Counting the levels of a sum of two powers

In the continuum in three dimensions, H = −∇² + V(r) (ħ = 1, mass ½), with V(r) = r² − 4/√r. For E = 14, 10 and 5, limit the number N(ℓ) of levels below E with angular momentum ℓ, and the total Σ(2ℓ + 1)N(ℓ).

Limits and their constants are rounded outwards to the digits shown (lower ones down, upper ones up), before being turned into whole counts. The tables' limits and the percentages come from the printed numbers.

In t = ln r, N(ℓ) counts the levels of −d²/dt² − q below −λ², where λ = ℓ + ½ and q = r²(E − V). At E = 14, q = 4r^(3/2) + 14r² − r⁴, which peaks at r ≈ 2.8 and vanishes at 4.00. As q ≤ 67.04 ≤ 8.5², only ℓ ≤ 7 can count (Hardy). Each nodal interval needs its own share of ∫q₊^p dt, where q₊ = max(q, 0) (Bargmann for p = 1, otherwise Glaser–Martin–Grosse–Thirring):
∫q₊ dt ≈ 69.333, times 1/2, gives N ≤ 34.67/λ
∫q₊² dt ≈ 3079.8, times 3/16, gives N ≤ 577.5/λ³
∫q₊⁴ dt ≈ 9465600, times 945/8192, gives N ≤ 1092000/λ⁷
∫√q₊ dt ≈ 13.499, times 2/π, gives N ≤ 8.60, as V is monotonic (Calogero–Cohn)
Solvable wells in t, with y ∝ r^b, give both limits. Morse's c + A(2y − y²) has ⌈(√A − √(λ² − c))/|b| − ½⌉ levels. A negative count means none. Interval arithmetic proves:
(a) Aimed at ℓ = 0, y = (r/2.8)² allows q ≥ −0.02 + 67(2y − y²), so N ≥ ⌈3.592 − √(λ² + 0.02)/2⌉.
(b) Aimed at ℓ = 5, y = (r/2.8)² allows q ≤ 7.1 + 60(2y − y²), so N ≤ ⌈3.373 − √(λ² − 7.1)/2⌉ for λ² > 7.1.
(c) Aimed at ℓ = 0, y = (r/3.2)² allows q ≤ 0.18 + 99(2y − y²), so N ≤ ⌈4.475 − √(λ² − 0.18)/2⌉.
The table has the three integral limits that depend on λ, which are to be rounded down, and the lettered ones, which are to be rounded up. Then come the range that all the limits prove, Calogero and Cohn's included, and the true N from a validated node count.
ℓ | p=1 | p=2 | p=4 | (a) | (b) | (c) | proved | N
0 | 69.4 | 4620 | 140000000 | 3.33 | none | 4.35 | 4–5 | 4
1 | 23.2 | 172 | 64000 | 2.83 | none | 3.76 | 3–4 | 3
2 | 13.9 | 36.96 | 1790 | 2.34 | none | 3.25 | 3–4 | 3
3 | 9.91 | 13.5 | 170 | 1.84 | 2.24 | 2.74 | 2–3 | 2
4 | 7.71 | 6.34 | 29.3 | 1.34 | 1.56 | 2.24 | 2 | 2
5 | 6.31 | 3.48 | 7.18 | 0.84 | 0.97 | 1.74 | 1 | 1
6 | 5.34 | 2.11 | 2.23 | 0.34 | 0.41 | 1.24 | 1 | 1
7 | 4.63 | 1.37 | 0.82 | −0.16 | −0.13 | 0.74 | 0 | 0
The total, 84, is bracketed by 4 + 9 + 15 + 14 + 18 + 11 + 13 = 84 and 5 + 12 + 20 + 21 + 18 + 11 + 13 = 100. For ℓ ≤ 7, Bargmann alone allows 520, and all the integrals 241. Numerically, as λ rises from ½, N drops at λ ≈ 1.44, 3.34, 5.27 and 7.21. These have Σλ ≈ 17.26 and Σλ³ ≈ 561.4, which are 50% and 97% of their Lieb–Thirring limits, 34.67 and 577.5.

At E = 10, q = 4r^(3/2) + 10r² − r⁴, which peaks at r ≈ 2.4 and vanishes at 3.48. As q ≤ 39.34 ≤ 6.5², only ℓ ≤ 5 can count. The integrals are about 41.198, 1071.7, 1133000 and 10.507, so N ≤ 20.60/λ, 201.0/λ³, 130700/λ⁷ and 6.69.
(a) Aimed at ℓ = 0, y = (r/2.4)² allows q ≥ −0.05 + 39(2y − y²), so N ≥ ⌈2.622 − √(λ² + 0.05)/2⌉.
(b) Aimed at ℓ = 4, y = (r/2.5)² allows q ≤ 2.4 + 38(2y − y²), so N ≤ ⌈2.583 − √(λ² − 2.4)/2⌉ for λ² > 2.4.
(c) Aimed at ℓ = 0, y = (r/2.8)² allows q ≤ 0.21 + 59(2y − y²), so N ≤ ⌈3.341 − √(λ² − 0.21)/2⌉.
ℓ | p=1 | p=2 | p=4 | (a) | (b) | (c) | proved | N
0 | 41.2 | 1610 | 16800000 | 2.34 | none | 3.25 | 3–4 | 3
1 | 13.8 | 59.6 | 7650 | 1.86 | none | 2.63 | 2–3 | 3
2 | 8.24 | 12.9 | 215 | 1.36 | 1.61 | 2.12 | 2 | 2
3 | 5.89 | 4.69 | 20.4 | 0.86 | 1.02 | 1.61 | 1–2 | 1
4 | 4.58 | 2.21 | 3.50 | 0.36 | 0.48 | 1.11 | 1 | 1
5 | 3.75 | 1.21 | 0.86 | −0.14 | −0.05 | 0.61 | 0 | 0
The total, 38, is bracketed by 3 + 6 + 10 + 7 + 9 = 35 and 4 + 9 + 10 + 14 + 9 = 46.

At E = 5, q = 4r^(3/2) + 5r² − r⁴, which peaks at r ≈ 1.9 and vanishes at 2.72. As q ≤ 15.5 ≤ 4.5², only ℓ ≤ 3 can count. The integrals are about 16.775, 171.1466, 28008 and 6.8561, so N ≤ 8.388/λ, 32.09/λ³, 3231/λ⁷ and 4.37.
(a) Aimed at ℓ = 0, y = (r/1.9)² allows q ≥ 15(2y − y²), so N ≥ ⌈1.436 − λ/2⌉.
(b) Aimed at ℓ = 2, y = (r/1.9)² allows q ≤ 2.5 + 13(2y − y²), so N ≤ ⌈1.303 − √(λ² − 2.5)/2⌉ for λ² > 2.5.
(c) Aimed at ℓ = 0, y = (r/1.8)^(3/2) allows q ≤ 16(2y − y²), so N ≤ ⌈13/6 − 2λ/3⌉.
ℓ | p=1 | p=2 | p=4 | (a) | (b) | (c) | proved | N
0 | 16.8 | 257 | 414000 | 1.18 | none | 1.84 | 2 | 2
1 | 5.60 | 9.51 | 190 | 0.68 | none | 1.17 | 1–2 | 1
2 | 3.36 | 2.06 | 5.30 | 0.18 | 0.34 | 0.50 | 1 | 1
3 | 2.40 | 0.75 | 0.51 | −0.32 | −0.25 | −0.16 | 0 | 0
The total, 10, is bracketed by 2 + 3 + 5 = 10 and 2 + 6 + 5 = 13.